Landau levels with both Rashba and Dresselhaus coupling

An electron in the continuum plane has H = ½π² + 0.4(σ_xπ_y − σ_yπ_x) + 0.3(σ_xπ_x − σ_yπ_y) − 0.2σ_z, with π = p + (−y, x) for a field B = 2, Pauli matrices σ and ħ = m = e = 1. With n the Landau index, the parity (−1)ⁿσ_z is conserved. Enclose E, the lowest Landau level of parity −1.

Bounds, including intermediate ones, are rounded outwards (lower ones down, upper ones up). Relative gaps and percentages come from the printed numbers.

The state (n, σ_z) has energy 2(n + ½) − 0.2σ_z. The Rashba term joins (n, ↑) to (n + 1, ↓), with the squared element 2·2·0.4²(n + 1) = 0.64(n + 1). The Dresselhaus term joins (n, ↓) to (n + 1, ↑), with 0.36(n + 1). The sector is a chain with energies aᵢ and bonds bᵢ from i to i + 1:
i | n, spin | aᵢ | bᵢ²
0 | 0, ↓ | 1.2 | 0.36
1 | 1, ↑ | 2.8 | 1.28
2 | 2, ↓ | 5.2 | 1.08
3 | 3, ↑ | 6.8 | 2.56
4 | 4, ↓ | 9.2 | 1.8
5 | 5, ↑ | 10.8 | 3.84
6 | 6, ↓ | 13.2 | 2.52
7 | 7, ↑ | 14.8 | 5.12

Completing the square on the lowering operator leaves 1 − 0.2 − 0.32 = 0.48 for ↑ and 1 + 0.2 − 0.18 = 1.02 for ↓, so H ≥ 0.48.

Cutting the chain gives upper bounds. For lower bounds, Cauchy–Schwarz trades each bond b of the tail for shifts −w and −b²/w of its two sites. If the tail then stays above ε, there are at most as many levels below ε as negative pivots dᵢ = aᵢ − ε − bᵢ²/dᵢ₊₁.

Keep 3 sites, with w alternating between 0.2 and 0.32 from b₂ on. Site 3 becomes 6.8 − 0.32 − 1.08/0.2 ≥ 1.0800, and site 4 becomes 9.2 − 0.2 − 2.56/0.32 ≥ 1.0000. Every two sites these rise by 0.40 and 0. At ε = 0.9631:
  d₂ = 4.2369 − 0.2 ≈ 4.0369
  d₁ = 1.8369 − 1.28/4.0369 ≈ 1.519825
  d₀ = 0.2369 − 0.36/1.519825 ≈ 0.000031
With no negative pivots, E ≥ 0.9631. The plain cut at ε = 0.9652 has
  d₂ = 4.2348
  d₁ = 1.8348 − 1.28/4.2348 ≈ 1.53254
  d₀ = 0.2348 − 0.36/1.53254 ≈ −0.00010
With one negative pivot, E ≤ 0.9652.

Keep 6 sites, with w alternating between 0.32 and 0.19 from b₅ on. Site 6 becomes 13.2 − 0.19 − 3.84/0.32 ≥ 1.010000000, and site 7 becomes 14.8 − 0.32 − 2.52/0.19 ≥ 1.216842105. Every two sites these rise by 0 and 0.21. At ε = 0.963171257:
  d₅ = 9.836828743 − 0.32 ≈ 9.51683
  d₄ = 8.236828743 − 1.8/9.51683 ≈ 8.0476901
  d₃ = 5.836828743 − 2.56/8.0476901 ≈ 5.51872504
  d₂ = 4.236828743 − 1.08/5.51872504 ≈ 4.041131369
  d₁ = 1.836828743 − 1.28/4.041131369 ≈ 1.5200857611
  d₀ = 0.236828743 − 0.36/1.5200857611 ≈ 0.000000000035
With no negative pivots, E ≥ 0.963171257. The plain cut at ε = 0.963171348 has
  d₅ = 9.836828652
  d₄ = 8.236828652 − 1.8/9.8368 ≈ 8.05384
  d₃ = 5.836828652 − 2.56/8.05384 ≈ 5.518968
  d₂ = 4.236828652 − 1.08/5.518968 ≈ 4.04113989
  d₁ = 1.836828652 − 1.28/4.04113989 ≈ 1.520086338
  d₀ = 0.236828652 − 0.36/1.520086338 ≈ −0.0000000011
With one negative pivot, E ≤ 0.963171348.

In exact arithmetic, with gaps relative to the cyclotron energy 2:
sites | first w | lower | upper | relative gap | seconds
1 | 0.24 | 0.95 | 1.21 | 0.13 | 0.03
2 | 0.32 | 0.962 | 1.001 | 0.020 | 0.04
3 | 0.2 | 0.9631 | 0.9652 | 0.0011 | 0.04
4 | 0.32 | 0.96317 | 0.96329 | 6.0e-5 | 0.03
5 | 0.19 | 0.9631712 | 0.9631740 | 1.4e-6 | 0.03
6 | 0.32 | 0.963171257 | 0.963171348 | 4.6e-8 | 0.03

The eigenstate's weights on sites 0 to 5 are about 0.8558, 0.1333, 0.0105, 3.7e-4, 1.5e-5 and 2.9e-7 (uncertified). They give ⟨σ_z⟩ ≈ −0.733. Second-order perturbation theory from site 0 gives 1.2 − 0.36/1.6 ≈ 0.9750, which is above the best upper bound by 0.59% of 2.

The first three levels of each parity:
parity | level | lower | upper
+1 | 1 | 0.54158 | 0.54159
+1 | 2 | 2.96362 | 2.96363
+1 | 3 | 4.55671 | 4.55672
−1 | 1 | 0.96317 | 0.96318
−1 | 2 | 2.53371 | 2.53372
−1 | 3 | 4.93640 | 4.93641
The ground level has parity +1, and the first gap lies between 0.42158 and 0.42160, against 0.4 without spin–orbit coupling.